Twelve bosons on Haldane's sphere at 2l = 10 with Gaussian repulsion

N = 12 bosons share the 11 orbitals of one Landau level on a sphere, a finite shell with l = 5. That is the value 2l = N − 2 of the Moore–Read ν = 1 state. With n_m the number of pairs of angular momentum 2l − m (m even), and Haldane's pseudopotentials V_m as coefficients,
H = 0.717 n₀ + 0.389 n₂ + 0.231 n₄ + 0.154 n₆ + 0.117 n₈ + 0.103 n₁₀.
These are the rounded values for exp(−r²/8) in the n = 0 Landau level, with r the chord in magnetic lengths ℓ and radius √5. There is no neutralizing background. Bound the ground-state energy E.

Bounds are rounded outwards (lower ones down, upper ones up), and the certificate's constant down. Gaps come from the printed numbers, and the shares of the excess are rounded to sum to 100%.

The 6 numbers n_m ≥ 0 sum to 66. Spread evenly over the pair states they give 26.75, the mean energy of all 646,646 states. The occupations 30000600003 of the L_z orbitals give E ≤ 23.22. An unrestricted condensate (0.4 s) gives E ≤ 24.23. The best vector in 16,660 occupation states (0.7 s) gives E ≤ 21.60. Gaps to the best upper bound are given as shares of the 5.15 gained below that mean.

Minimizing ⟨H⟩ over mean n_m, under conditions that every state obeys, bounds E from below. The rank-k density multipole has the square G_k = 12 + 2 Σ R_k(m) n_m ≥ 0, where the 6j symbol in R_k(m) = 11(−1)^m{5 5 10−m; 5 5 k} makes it a polynomial in x = (10 − m)(11 − m)/60 − 1: R₁ = x, R₂ = (60 x² + x − 20)/39.
With G₁ alone, the minimum 19.60 has n₂ = 27.6 and n₄ = 38.4, where R₁ ≈ 0.200, −0.300 and G₁ = 0. Dually, with rounded multipliers, every V_m ≥ 0.3258 + 0.3160 R₁, and Σ R_k n_m ≥ −6, so E ≥ 66·0.3258 − 6·0.3160 ≥ 19.60.
With G₁ and G₂ alone, the minimum 21.12 has n₀ ≈ 0.172, n₂ = 945/19 and n₁₀ = 177/11, where R₂ ≈ 0.577, −0.446, 1.000 and G₁ = G₂ = 0. Dually, again with rounded multipliers, every V_m ≥ 0.3616 + 0.3578 R₁ + 0.0991 R₂, so E ≥ 66·0.3616 − 6·0.4569 ≥ 21.12.
With G₁, …, G₃ alone, the minimum 21.48 has n₀ ≈ 5.79, n₂ ≈ 34.89, n₆ ≈ 22.57 and n₁₀ ≈ 2.75, where R₃ ≈ 0.330, −0.338, 0.295, −1.000 and G₁ = G₂ = G₃ = 0.
Each row gives the bound, and the multipole that its minimum violates most, both from unrounded n_m.
conditions | E ≥ | gap | worst multipole | time
G_k, k ≤ 1 | 19.60 | 39% | G₂ = −42 | <1 ms
G_k, k ≤ 2 | 21.12 | 9.3% | G₃ = −54 | <1 ms
G_k, k ≤ 3 | 21.48 | 2.3% | G₇ = −0.52 | <1 ms
G_k, k ≤ 4 | 21.48 | 2.3% | G₇ = −0.52 | <1 ms
G_k, k ≤ 5 | 21.48 | 2.3% | G₇ = −0.52 | <1 ms
G_k, k ≤ 6 | 21.48 | 2.3% | G₇ = −0.52 | <1 ms
G_k, k ≤ 8 | 21.48 | 2.3% | all ≥ 0 | 1 ms
Onsager's choice, subtracting the potential's own multipole expansion, gives 21.45 (gap 2.9%).

A rounded certificate for the full linear program subtracts
0.1739 G₁ + 0.0484 G₂ + 0.0066 G₃
from H, leaving the constant −2.7468 and pair energies ≥ 0.3669. So E ≥ 66·0.3669 − 2.7468 ≥ 21.46. The best trial state's excess of 0.14 over that sits, by unrounded values, in G₂ (50%), G₃ (40%) and n₄ (4%), with the other 6% in smaller terms. The unrounded certificate, which isn't printed, proves the stronger 21.48.

In all, 21.48 ≤ E ≤ 21.60, with the lower bound from the unrounded certificate.

The mean n_m at each optimum, and the structure factor from all the unrounded n_m (uncertified):
m | x | spread evenly | linear program | best trial
0 | 0.83 | 21.00 | 5.78 | 7.73
2 | 0.20 | 17.00 | 34.90 | 27.08
4 | −0.30 | 13.00 | 0 | 12.92
6 | −0.67 | 9.00 | 22.48 | 11.01
8 | −0.90 | 5.00 | 0.20 | 6.12
10 | −1.00 | 1.00 | 2.63 | 1.14
G_k/12 for k = 1, …, 10, linear program: 0, 0, 0, 0.77, 4.04, 4.04, 0, 2.28, 2.34, 2.04.
Best trial: 0.00, 0.10, 0.61, 1.73, 2.59, 2.47, 2.11, 1.98, 2.08, 2.10.

Adding ⟨H⟩ ≤ 21.6 and extremizing each quantity proves that every ground state has 5.72 ≤ ⟨n₀⟩ ≤ 9.67, 17.42 ≤ ⟨n₂⟩ ≤ 35.25, ⟨G₅⟩ ≤ 54.25 and G₁ ≤ 0.686. As L(L + 1) = 30 G₁, its angular momentum is L ≤ 4, out of a possible 60.